Closed-form bounds for a 12-site piece of the square lattice in the Hubbard model

The sites, with one orbital each, lie on a square grid:

     1   2
 3   4   5   6
 7       8   9
10  11  12

The 14 nearest-neighbour bonds are 1–2, 3–4–5–6, 8–9, 10–11–12, 1–4, 2–5, 3–7, 5–8, 6–9, 7–10 and 8–12. The Hamiltonian is H = −t Σ hᵢⱼ + U Σ nᵢ↑nᵢ↓, where hᵢⱼ = Σσ (c†ᵢσ cⱼσ + h.c.) hops along a bond. Here t = 1 and U = 2, so energies are in units of t.

We bracket E₀, the lowest energy of this finite lattice model with 12 electrons, from the bond graph and its spectrum. Working figures are rounded, while bounds come from interval arithmetic.

Bounds are rounded outwards (lower ones down, upper ones up), and working figures to the nearest. Gaps and percentages come from the printed bounds, and a percentage after “at least” is rounded down.

The graph is bipartite, with the six sites 1, 3, 5, 9, 10 and 12 on one sublattice and six on the other, so by Lieb's theorem the ground state has spin 0. Its adjacency matrix A has two zero eigenvalues, and the others are ±x, where y = x² solves y⁵ − 14y⁴ + 66y³ − 128y² + 93y − 18 = 0. So x = 2.589, 1.732 (twice), 1 and 0.546. Dropping the repulsion gives E₀ ≥ −2Σx ≥ −15.199.

Langer and Mattis's bound splits H − 6 by spin, into two copies of Tσ + 0.5Σsᵢ(nᵢσ − ½), where Tσ is one spin's hopping and sᵢ = 2nᵢ,−σ − 1 = ±1 is conserved. With s the diagonal matrix of those signs, each is at least −½tr√(A² + 0.25 − 0.5(As + sA)). Changing sign on one sublattice reverses only the last term, so by concavity it can be dropped:
E₀ ≥ 6 − tr√(A² + 0.25) ≈ 6 − 2(2.637 + 2×1.803 + 1.118 + 0.740) − 2×0.5 = −11.202, and the certified bound is E₀ ≥ −11.202.

Counting closed walks avoids the eigenvalues. From tr A² = 28, Jensen's inequality gives E₀ ≥ 6 − 12√(7/3 + 0.25) ≥ −13.288. The graph has 14 bonds, 21 two-bond paths, 32 three-bond paths, six three-armed stars, two 4-cycles and six tailed 4-cycles, so tr A⁴ = 2×14 + 4×21 + 8×2 = 128 and tr A⁶ = 2×14 + 12×21 + 6×32 + 12×6 + 48×2 + 12×6 = 712. The Gauss rule with these moments of y = x² has nodes at the roots of 47y² − 310y + 222, 0.8174 and 5.7783, with weights 8.3332 and 3.6668. It can only overestimate √(y + 0.25), whose fourth derivative is negative, so E₀ ≥ −11.613, which recovers 80% of the 2.086 that Jensen lost.

For upper bounds, let the two spins fill the negative levels of −A with opposite staggered potentials ±Δ. At Δ = 0.5, with ω = √(x² + Δ²), each eigenvalue ±x contributes −x²/ω to the hopping energy and Δ/ω to the total staggered moment.

x | eigenvalues | ω | x²/ω | Δ/ω
2.589 | 2 | 2.637 | 2.542 | 0.190
1.732 | 4 | 1.803 | 1.664 | 0.277
1.000 | 2 | 1.118 | 0.894 | 0.447
0.546 | 2 | 0.740 | 0.403 | 0.676
0.000 | 2 | 0.500 | 0.000 | 1.000

The hopping energy is −14.334, and the moment per site is m = 0.4778. Each site's double occupancy is (1 − mᵢ²)/4, and uneven moments only lower the total, so this spin-density wave's repulsion is at most 6(1 − m²) ≈ 4.630, and E₀ ≤ −9.704. A self-consistent unrestricted determinant reaches −9.730, with |n↑ − n↓| = 0.56 (1, 9), 0.53 (2, 6), 0.47 (5), 0.42 (4, 8), 0.38 (7, 11) and 0.35 (3, 10, 12) on the sites in brackets.

A product of singlets puts the two-electron ground state on 1–4, 2–5, 3–7, 6–9, 8–12 and 10–11 (1 − √5 = −1.2361 each). The other eight bonds average to zero, so E₀ ≤ −7.416.

With the unrestricted determinant, −11.202 ≤ E₀ ≤ −9.730, a gap of 15% of that state's binding energy from separate sites. A Lanczos vector over 853,776 determinants reaches −10.376, so at least 43% of that gap is on the upper side. Redoing the closed-form constructions at other U gives:

U | E₀ ≥ | ≤ spin-density wave | ≤ product of singlets | gap to the best of these
0.5 | −14.017 | −13.749 | −10.593 | 1.9%
1 | −12.965 | −12.326 | −9.369 | 5.2%
4 | −8.658 | −6.199 | −4.970 | 40%
8 | −5.745 | −3.384 | −2.832 | 70%
16 | −3.286 | −1.734 | −1.477 | 90%